How much charge puts PH¹⁵⁺'s 4fφ level at −8?

An electron in ℝ³ has H = −½Δ − λ(15/r_A + 1/r_B) in atomic units, with A and B fixed 0.25 apart. 4fφ is the lowest level with axial angular momentum 3. We enclose the coupling λ at which its energy is −8.

Bounds are rounded outwards (lower ones down, upper ones up), and the denominator ⟨P·WP⟩ is rounded down. Gaps come from the printed bounds.

Put ξ = (r_A+r_B)/0.25, η = (r_B−r_A)/0.25 and ψ = (x+iy)³e^(−0.5ξ)P(ξ,η), with AB along z. Times 2r_Ar_B, the equation becomes LP = λWP, with W = 4ξ + 3.5η ≥ 0.5 and
LP = −(ξ²−1)(P_ξξ − P_ξ) − 8ξ(P_ξ − 0.5P) − (1−η²)(P_ηη − 0.25P) + 8ηP_η.
L is symmetric for the weight [(ξ²−1)(1−η²)]³e^(−ξ), under which ξ and η are independent, with ⟨ξ⟩ = 266/37, ⟨η²⟩ = 1/9, ⟨η⁴⟩ = 1/33, ⟨η⁶⟩ = 5/429, ⟨η⁸⟩ = 7/1287 and ⟨η¹⁰⟩ = 7/2431.

λ is the lowest eigenvalue of this problem, and Temple's bound needs a floor ρ under the second. The values of 1/λ are the eigenvalues of the attraction relative to −½Δ + 8. For one charge Z they are (1/4)Z times 1/4 (once), 1/5, 1/6, …, from hydrogen's levels at m = 3. By Weyl's inequality, the sum's second is at most A's second plus B's first. So 1/λ₂ ≤ (15/4)(1/5) + (1/4)(1/4), and ρ = 16/13 will do. Adding the two top ones already gives λ ≥ 1.

L acts as
L(1) = 0.25 + 4ξ − 0.25η²,
L(η) = 8.25η + 4ξη − 0.25η³,
L(η²) = −2 + 18.25η² + 4ξη² − 0.25η⁴,
L(η³) = −6η + 30.25η³ + 4ξη³ − 0.25η⁵,
so P = 39 + 17η + 4η² + η³ has LP = 1.75 + 156ξ + 134.25η + 68ξη + 63.25η² + 16ξη² + 26η³ + 4ξη³ − η⁴ − 0.25η⁵ and WP = 156ξ + 136.5η + 68ξη + 59.5η² + 16ξη² + 14η³ + 4ξη³ + 3.5η⁴.
Then ⟨P·LP⟩/⟨P·WP⟩ ≈ 46324.092/46241.935, the mean, is between 1.001776 and 1.001777, so λ ≤ 1.001777. The residual f = LP − WP is
1.75 − 2.25η + 3.75η² + 12η³ − 4.5η⁴ − 0.25η⁵.
Averaged over η, f² is about 4.77, and its exact coefficients give ⟨f²⟩ ≤ 4.78. The variance is at most ⟨f²/W⟩/⟨P·WP⟩, and W ≥ 0.5 puts that under 4.78/(0.5×46241.935) ≤ 0.000207. Temple's bound, mean − variance/(ρ − mean), is λ ≥ 1.001776 − 0.000207/(16/13 − 1.001777) ≥ 1.00087.

Goerisch's device recovers what W ≥ 0.5 wastes: for any polynomial w, ⟨f²/W⟩ ≤ 2⟨fw⟩ − ⟨Ww²⟩ + ⟨(f−Ww)²⟩/0.5. From 9.56 at w = 0, the best w of degrees (0,1) in ξ and η gives 2.19 (λ ≥ 1.001569), (1,2) gives 1.31 (λ ≥ 1.001652), (1,4) gives 0.403 (λ ≥ 1.001737), (2,6) gives 0.247 (λ ≥ 1.001752) and (4,8) gives 0.195 (λ ≥ 1.001757).

At w = 0, dropping any term but the 39 from 39 + 17η + 4η² + η³ leaves [0.55, 1.01] without 17η, [0.982, 1.002] without 4η² and [1.0006, 1.0018] without η³.

Lehmann's method maximizes Temple's bound over all P of given degrees in ξ and η, still with ρ = 16/13. The small w has the same degrees as P, and the large w, which the gap refers to, one more in ξ and two more in η. Each row raises whichever degree turns out to help more.
degrees | λ ≥ (small w) | λ ≥ (large w) | λ ≤ | gap/λ | time
(0,0) | 0.575 | 0.988 | 1.008 | 2.0% | 1 ms
(0,1) | 0.98960 | 1.00120 | 1.00189 | 0.069% | 2 ms
(0,2) | 1.001504 | 1.001748 | 1.001778 | 0.0030% | 3 ms
(1,2) | 1.001697 | 1.001765 | 1.001776 | 0.0011% | 7 ms
(1,3) | 1.0017566 | 1.0017698 | 1.0017749 | 0.00051% | 10 ms
(2,3) | 1.0017694 | 1.0017731 | 1.0017748 | 0.00017% | 30 ms
(3,3) | 1.00177261 | 1.00177413 | 1.00177472 | 5.9×10⁻⁵% | 40 ms
(4,3) | 1.00177354 | 1.00177446 | 1.00177472 | 2.6×10⁻⁵% | 80 ms
(5,3) | 1.00177386 | 1.00177459 | 1.00177471 | 1.2×10⁻⁵% | 0.1 s

By scaling, charges 15 and 1 at the distance 0.25λ have the energy (−8)/λ². By the virial theorem, distance times energy falls as they part, so PH¹⁵⁺ at 0.25 has 4fφ above (−8)/1.001774 ≥ −7.986.